E⊗e Jahn–Teller model with split frequencies: bounds on ⟨b†b⟩

A doublet (σz = ±1, σ₊ = σ₋† = |↑⟩⟨↓|) couples to the two circular components a and b of an untruncated vibration. In units of a's quantum,
H = a†a + 2b†b + (aσ₊ + a†σ₋) + (b†σ₊ + bσ₋).
Enclose ⟨b†b⟩ in the lowest of the states that H connects to |0,0,↓⟩ (no quanta in a, none in b).

Bounds are rounded outwards (lower ones down, upper ones up), and pivots are rounded down. Widths come from the printed numbers.

aσ₊ annihilates |0,0,↓⟩, and b†σ₊ and a†σ₋ alternately generate |0,0,↓⟩, |0,1,↑⟩, |1,1,↓⟩, |1,2,↑⟩, |2,2,↓⟩, …. In this chain d(n) = ⟨n|H|n⟩ and β(n) = ⟨n−1|H|n⟩², counting sites from 0.
|j,j,↓⟩: d(2j) = j + 2j = 3j, β(2j) = j.
|j,j+1,↑⟩: d(2j+1) = j + 2(j+1) = 3j + 2, β(2j+1) = j+1.
Thus d = 0, 2, 3, 5, 6, 8, 9, 11, … and β = 0, 1, 1, 2, 2, 3, 3, 4, ….

The lowest state is a trial state for H + εb†b, whose lowest level therefore obeys E(ε) ≤ E(0) + ε⟨b†b⟩. So E(0) is needed from above, and E(±ε) from below. The state ψ = (100, −47, 15, −4, 1) has Σψ² = 12451 and Σdψ² = 4418 + 675 + 80 + 6 = 5179, and the links subtract 2(4700√1 + 705√1 + 60√2 + 4√2) ≥ 10991, so ⟨H⟩ ≤ (5179 − 10991)/12451 ≤ −0.4667. Its own value of b†b, (2209 + 225 + 32 + 2)/12451 ≈ 0.198, is no bound.

For ε = 0.05, d(2j) = 3.05j and d(2j+1) = 3.05j + 2.05. For any weight q > 0, a link can lower the energy by at most qψ(n)² + (β/q)ψ(n−1)², by a completed square. So H ≥ diag R, with R(n) = d(n) − q(n) − β(n+1)/q(n+1) and q(0) = 0. The weights q(2j) = 2.5j and q(2j+1) = 2.5(j+1) give
R(2j) = 3.05j − 2.5j − 0.4 = 0.55j − 0.4,
R(2j+1) = 3.05j + 2.05 − 2.5(j+1) − 0.4 = 0.55j − 0.85.
Beyond site 4, R(n) ≥ R(5) = 0.25 ≥ x = −0.4573, so there the pivots of H − x, eliminated inwards by p(n) = d(n) − x − β(n+1)/p(n+1), are at least q(n). From q(5) = 7.5, rounding down:
p(4): 6.5573 − 3/7.5 → 6.1573
p(3): 5.5573 − 2/6.1573 → 5.2324
p(2): 3.5073 − 2/5.2324 → 3.125
p(1): 2.5073 − 1/3.125 → 2.1873
p(0): 0.4573 − 1/2.1873 → 0.0001
All are positive, so E(0.05) ≥ −0.4573.

For ε = −0.05, d(2j) = 2.95j and d(2j+1) = 2.95j + 1.95. The same q gives R(2j) = 0.45j − 0.4 and R(2j+1) = 0.45j − 0.95. Beyond site 4, R(n) ≥ R(5) = −0.05 ≥ x = −0.477, and from q(5) = 7.5:
p(4): 6.377 − 3/7.5 → 5.977
p(3): 5.377 − 2/5.977 → 5.0423
p(2): 3.427 − 2/5.0423 → 3.0303
p(1): 2.427 − 1/3.0303 → 2.0969
p(0): 0.477 − 1/2.0969 → 0.0001
So E(−0.05) ≥ −0.477.

Hence ⟨b†b⟩ ≥ (−0.4573 + 0.4667)/0.05 = 0.188 and ⟨b†b⟩ ≤ (−0.4667 + 0.477)/0.05 = 0.206. With more digits in the energies, and ⟨b†b⟩ ≈ 0.197 as the scale:
last site kept | ε | lower | upper | width/⟨b†b⟩
2 | ±0.1 | 0.12 | 1.40 | 6.5
2 | ±0.01 | −0.47 | 0.86 | 6.8
2 | ±0.001 | −6.4 | 6.8 | 67
4 | ±0.1 | 0.189 | 0.205 | 0.081
4 | ±0.01 | 0.1932 | 0.2005 | 0.037
4 | ±0.001 | 0.168 | 0.226 | 0.29
8 | ±0.1 | 0.189 | 0.205 | 0.081
8 | ±0.01 | 0.1961 | 0.1976 | 0.0076
8 | ±0.001 | 0.19678 | 0.19694 | 8.1e-4

The curvature −E″(0) ≈ 0.15 adds about 0.15|ε| to the width at small ε, while errors in the energies are divided by |ε|. From the row with last site 8 and ε = ±0.001, 0.19678 ≤ ⟨b†b⟩ ≤ 0.19694.